Moment hierarchy for a Kitaev–Heisenberg-type model on the star lattice, K = (1, 1), J = 0.5

Spins 1/2 with Pauli matrices σ = (X, Y, Z) sit on the infinite star lattice (3.12²). Its 2D cell has 18 sites (A1 to A18), and A16(1,−1) is A16 shifted by (1,−1) cells. Each cell's 27 bonds form two symmetry classes:
class 1, K₁ = 1: x-bonds A1–A10, A3–A4, A7–A12, A9–A13, A11–A17, A14–A16; y-bonds A1–A2, A3–A5, A6–A12, A8–A9, A11–A18, A14–A15; z-bonds A2–A10, A4–A5, A6–A7, A8–A13, A15–A16, A17–A18 (making triangles)
class 2, K₂ = 1: x-bonds A2–A6, A5–A8, A15–A18; y-bonds A4–A16(1,−1), A7–A13(0,1), A10–A17(1,0); z-bonds A1–A3, A9–A11, A12–A14 (making dimers)
H = Σ K σᵞᵢσᵞⱼ + J Σ σᵢ·σⱼ counts each bond once, with J = 0.5. Here γ is the bond's own axis. Bound the ground-state energy per site, e.

Bounds and proved ranges are rounded outwards (lower ends down, upper ends up). Gaps and percentages come from the printed numbers.

Let k₁, k₂ be the means of ⟨σᵞσᵞ⟩ over each class and c₁, c₂ those of ⟨σ·σ⟩ over each class. Then e = k₁ + 0.5 k₂ + 0.5 c₁ + 0.25 c₂. A symmetry that permutes the bonds' axes permutes X, Y and Z with them, by a rotation that includes time reversal if the permutation is odd. One bond is diagonal in Bell states, with levels −2.5, −0.5, 1.5, 1.5. Term by term, e ≥ −(3/2) × 2.5 = −3.7500.

Any state bounds e from above. These repeat a unit along the given cell vectors, perhaps with commuting or disjoint gates on top, so that interval arithmetic can evaluate them on the infinite lattice.
optimized unit | repeated by | e ≤
18 unentangled spins | (1,0) (0,1) | −1 + 10⁻⁶
18 spins with 27 commuting gates exp(−iθSᶻSᶻ), one a bond, in local axes | (1,0) (0,1) | −1.4212
one 12-site and one 6-site cluster | (1,0) (0,1) | −1.3986
one 12-site and one 6-site cluster joined by three 4-site and two 3-site gates | (1,0) (0,1) | −1.5418

The matrix ⟨P†Q⟩ over any list of operators is positive semidefinite in every state. A ground state averaged over symmetries keeps its energy, so entries can be equated under translations and 36 point operations, and many vanish or coincide by spin symmetries and time reversal. Optimizing over the remaining entries, or moments, is a semidefinite program, whose dual certificate is verified in interval arithmetic. The list is centred on A1, with 1 included, and reach is the sum of an operator's sites' distances from the centre, in bonds. For example, with A1, A10, A2, A3 as sites 0 to 3, the matrix's real part includes
P \ Q | X₀ | X₁ | X₂ | iZ₀Y₂ | iZ₀Y₃
X₀ | 1 | k₁ | ⟨X₀X₂⟩ | k₁ | ⟨Y₀Y₃⟩
X₁ | k₁ | 1 | ⟨X₀X₂⟩ | 0 | 0
X₂ | ⟨X₀X₂⟩ | ⟨X₀X₂⟩ | 1 | −⟨X₀X₂⟩ | 0
iZ₀Y₂ | k₁ | 0 | −⟨X₀X₂⟩ | 1 | ⟨Y₂Y₃⟩
iZ₀Y₃ | ⟨Y₀Y₃⟩ | 0 | 0 | ⟨Y₂Y₃⟩ | 1

rung | operators added (how many) | moments | e ≥ | relative gap to −1.5418 | uncertified k₁, k₂, c₁, c₂ | seconds
1 | X, Y, Z to reach 1 (12); H's own bond strings to reach 1 (9) | 7 | −1.8333 | 19% | −0.50, −0.63, −0.94, −2.18 | <0.1
2 | X, Y, Z to reach 5 (102); H's own bond strings to reach 6 (51) | 281 | −1.8328 | 19% | −0.49, −0.65, −0.92, −2.22 | <0.1
3 | other Pauli strings on bonds to reach 4 (54) | 364 | −1.7110 | 11% | −0.46, −0.61, −0.86, −2.07 | 0.1
4 | products of spins two steps apart to reach 3 (72) | 706 | −1.6880 | 9.5% | −0.44, −0.63, −0.81, −2.11 | 0.3
5 | three-spin products to reach 2 (81) | 1273 | −1.6723 | 8.5% | −0.41, −0.68, −0.74, −2.21 | 0.8
6 | X, Y, Z to reach 6 (144); H's own bond strings to reach 9 (117); other Pauli strings on bonds to reach 8 (162); products of spins two steps apart to reach 4 (126); three-spin products to reach 6 (432) | 6982 | −1.6384 | 6.3% | −0.39, −0.68, −0.70, −2.22 | 65
Three-spin products live on connected triples.

Starting from rung 5's −1.6723, each group of operators is either dropped or extended by one shell, and the extensions' gains were used to choose rung 6:
operators | e ≥ if dropped | next reach (how many) | moments | e ≥ if extended
X, Y, Z | −1.6898 | 6 (144) | 1663 | −1.6702
H's own bond strings | −1.6728 | 7 (75) | 1516 | −1.6681
other Pauli strings on bonds | −1.6898 | 5 (90) | 1483 | −1.6635
products of spins two steps apart | −1.6843 | 4 (126) | 1660 | −1.6700
three-spin products | −1.6880 | 3 (189) | 1504 | −1.6590
Of the extensions that were run, that of three-spin products gains most, 0.0133 or 10% of that rung's gap.

Rung 6 raises the −3.7500 found by hand to −1.6384, with a separate certificate that isn't printed. So −1.6384 ≤ e ≤ −1.5418, which is 0.5418 to 0.6384 below the unentangled state's −1. Minimizing and maximizing a mean under rung 5 and e ≤ −1.5418 bounds it too.
symmetry-averaged mean | rung 6, uncertified | best trial state | proved range
k₁ | −0.395 | −0.370 | −0.557 to −0.162
k₂ | −0.680 | −0.651 | −0.919 to −0.375
c₁ | −0.700 | −0.604 | not run
c₂ | −2.215 | −2.177 | −2.799 to −1.425

At other values of J, rung 5 and a state with commuting gates, its repeating unit and angles chosen afresh for each row, give these bounds, beside the rung's uncertified means:
J | e ≥ | e ≤ | relative gap | k₁ | k₂ | c₁ | c₂
−0.1 | −0.8025 | −0.7001 | 15% | −0.48 | −0.63 | −0.33 | 0.82
0.1 | −0.9617 | −0.8416 | 14% | −0.48 | −0.62 | −0.62 | −2.06
0.3 | −1.3077 | −1.1149 | 17% | −0.44 | −0.65 | −0.71 | −2.16
0.7 | −2.0440 | −1.7318 | 18% | −0.39 | −0.69 | −0.75 | −2.23
0.9 | −2.4193 | −2.0463 | 18% | −0.38 | −0.70 | −0.76 | −2.24
1.3 | −3.1755 | −2.6801 | 18% | −0.35 | −0.71 | −0.77 | −2.26